Gap of a frustration-free condensate with 5 modes

N bosons with annihilators a, b, c, d, e have the Hamiltonian H/N, where H = 2B₁†B₁ + B₂†B₂ + 2B₃†B₃ + 2B₄†B₄ + B₅†B₅ + 2B₆†B₆ + B₇†B₇ and
B₁ = ab − ac
B₂ = 2ae − bd
B₃ = 2ae − cd
B₄ = b² − bc
B₅ = b² − c²
B₆ = bc − c²
B₇ = be − ce
Bound the least nonzero level Δ as N → ∞.

All bounds are rounded outwards (lower ones down, upper ones up).

H is a sum of positive terms hᵢⱼ, one for each pair of particles. On monomials in the creation operators it acts by differentiation, and is an integer matrix. It conserves n(b) + n(c) − n(d) and n(b) + n(c) + n(e). Two particles: H = [[2,−2], [−2,2]] on ab,ac; H = [[12,−2,−4], [−2,1,0], [−4,0,2]] on ae,bd,cd; H = [[6,−2,−2], [−4,4,−4], [−2,−2,6]] on b²,bc,c²; H = [[1,−1], [−1,1]] on be,ce; and H = 0 on any other pair. So a pair term has norm at most 13.685.

Upper bounds. A condensate φ on which every B vanishes has zero energy. Move one boson to an eigenvector of the weighted sum of ∇B∇Bᵀ/|φ|². That state is an eigenstate of H/N up to an error of order 1/√N, so each nonzero eigenvalue x is at least Δ. A search for condensates with low x gave these examples. By amplitudes a:b:c:d:e,
0:0:0:1:0 has [[0,0,0,0,0], [0,1,0,0,0], [0,0,2,0,0], [0,0,0,0,0], [0,0,0,0,0]], x³(x − 1)(x − 2) = 0, so Δ ≤ 1.
1:0:0:12:0 has [[0,0,0,0,0], [0,146,−2,0,−24], [0,−2,290,0,−48], [0,0,0,0,0], [0,−24,−48,0,12]]/145, x³(21025x² − 64960x + 44688) = 0, so Δ ≤ 1.034.
0:1:1:0:0 has [[0,0,0,0,0], [0,8,−8,0,0], [0,−8,8,0,0], [0,0,0,3,0], [0,0,0,0,0]]/2, x³(2x − 3)(x − 8) = 0, so Δ ≤ 3/2.
0:0:0:12:1 has [[12,−24,−48,0,0], [−24,145,−1,0,0], [−48,−1,289,0,0], [0,0,0,0,0], [0,0,0,0,0]]/145, x³(21025x² − 64670x + 44232) = 0, so Δ ≤ 1.027.
0:6:6:0:1 has [[12,0,0,−36,0], [0,289,−289,0,0], [0,−289,289,0,0], [−36,0,0,108,0], [0,0,0,0,0]]/73, x³(73x − 120)(73x − 578) = 0, so Δ ≤ 120/73.
4:1:1:48:6 has [[432,−576,−1152,−36,288], [−576,2380,−76,48,−384], [−1152,−76,4684,96,−768], [−36,48,96,3,−24], [288,−384,−768,−24,192]]/2358, x³(926694x² − 3022563x + 2193932) = 0, so Δ ≤ 1.091.

Lower bounds. H² sums products of pair terms that coincide (≥ 0), share one particle (T) or are disjoint (R ≥ 0). If T + tR ≥ κH for n particles and some fixed t, averaging over the n-subsets of N particles gives T + tR(n − 3)/(N − 3) ≥ κH(N − 2)/(n − 2). For large N the left side is at most H², so Δ ≥ κ/(n − 2). For n = 3, κ is the least generalized eigenvalue away from the zero mode. On the classes of connected states on which H acts:
a²b,a²c: H = [[4,−4], [−4,4]], T = [[16,−16], [−16,16]], κ = 4
a²e,abd,acd: H = [[24,−2,−4], [−4,3,−2], [−8,−2,4]], T = [[288,−20,−52], [−40,8,2], [−104,2,24]], 2κ² − 28κ + 47 = 0, κ = (14 − √102)/2
ab²,abc,ac²: H = [[10,−4,−2], [−8,8,−8], [−2,−4,10]], T = [[72,−40,8], [−80,80,−80], [8,−40,72]], (3κ − 16)(κ − 10) = 0, κ = 16/3
abe,ace,b²d,bcd,c²d: H = [[15,−3,−4,−4,0], [−3,15,0,−2,−8], [−2,0,8,−2,−2], [−4,−2,−4,7,−4], [0,−4,−2,−2,10]], T = [[84,−72,−24,−18,48], [−72,96,36,10,−80], [−12,18,26,−10,−12], [−18,10,−20,28,−28], [24,−40,−12,−14,56]], 715κ⁴ − 12665κ³ + 67984κ² − 130848κ + 67344 = 0, κ = 0.7996
ade,bd²,cd²: H = [[12,−4,−8], [−2,2,0], [−4,0,4]], T = [[20,−4,−16], [−2,2,0], [−8,0,8]], (κ − 1)(κ − 2) = 0, κ = 1
ae²,bde,cde: H = [[24,−2,−4], [−4,2,−1], [−8,−1,3]], T = [[288,−22,−50], [−44,6,5], [−100,5,20]], 5κ² − 68κ + 95 = 0, κ = (34 − √681)/5
b³,b²c,bc²,c³: H = [[18,−4,−2,0], [−12,14,−8,−6], [−6,−8,14,−12], [0,−2,−4,18]], T = [[240,−80,−16,48], [−240,208,−112,−48], [−48,−112,208,−240], [48,−16,−80,240]], (κ − 8)(κ − 16)² = 0, κ = 8
b²e,bce,c²e: H = [[8,−3,−2], [−6,6,−6], [−2,−3,8]], T = [[34,−18,2], [−36,36,−36], [2,−18,34]], (5κ − 16)(κ − 6) = 0, κ = 16/5
be²,ce²: H = [[2,−2], [−2,2]], T = [[4,−4], [−4,4]], κ = 2
So Δ ≥ 0.799.
For n = 4, t = 1, κ is the least generalized eigenvalue away from the zero mode. On the worst classes of connected states on which H acts:
a²e²,abde,acde,b²d²,bcd²,c²d²: H = [[48,−2,−4,0,0,0], [−8,16,−3,−8,−8,0], [−16,−3,17,0,−4,−16], [0,−2,0,10,−2,−2], [0,−4,−2,−4,10,−4], [0,0,−4,−2,−2,14]], T + R = [[1728,−90,−198,16,32,64], [−360,150,−49,−72,−68,96], [−792,−49,240,72,0,−256], [16,−18,18,60,−20,−24], [64,−34,0,−40,74,−56], [64,24,−64,−24,−28,144]], κ = 2.654
ab²e,abce,ac²e,b³d,b²cd,bc²d,c³d: H = [[24,−5,−2,−6,−4,0,0], [−10,22,−10,0,−4,−8,0], [−2,−5,24,0,0,−2,−12], [−2,0,0,21,−4,−2,0], [−4,−2,0,−12,18,−8,−6], [0,−4,−2,−6,−8,19,−12], [0,0,−4,0,−2,−4,24]], T + R = [[426,−186,−30,−144,−68,88,48], [−372,408,−372,156,−4,−164,240], [−30,−186,450,24,68,28,−384], [−48,26,8,354,−108,−32,48], [−68,−2,68,−324,330,−184,−108], [88,−82,28,−96,−184,364,−372], [16,40,−128,48,−36,−124,480]], κ = 2.675
ad²e,bd³,cd³: H = [[12,−6,−12], [−2,3,0], [−4,0,6]], T + R = [[40,−12,−48], [−4,6,0], [−16,0,24]], (κ − 2)(κ − 4) = 0, κ = 2
ade²,bd²e,cd²e: H = [[24,−4,−8], [−4,3,−1], [−8,−1,5]], T + R = [[328,−48,−116], [−48,14,10], [−116,10,48]], 7κ² − 117κ + 286 = 0, κ = 2.973
So Δ ≥ 1.

Lower bounds on Δ as n grows. Knabe's version uses only the n-particle gap ε and the pair term's norm, and the other columns are κ/(n − 2):
n | largest matrix | gap ε of H ≥ | Knabe (ε − 13.685)/(n − 2) | t = 0 | t = 1 | t = 100 | seconds
3 | 5 | 2.596 | none | 0.799 | 0.799 | 0.799 | 0.07
4 | 7 | 3.847 | none | 1 | 1 | 1 | 0.1
5 | 9 | 5.071 | none | 1 | 1 | 1 | 0.2
7 | 15 | 7.45 | none | 1 | 1 | 1 | 0.4
10 | 26 | 10.88 | none | 1 | 1 | 1 | 0.9
15 | 51 | 16.36 | 0.205 | 1 | 1 | 1 | 3

So Δ = 1 exactly. A worst state (uncertified) at n = 15, t = 100 has mean composition 1:6:<1:92:1%, against 0:0:0:100:0% for the best condensate above.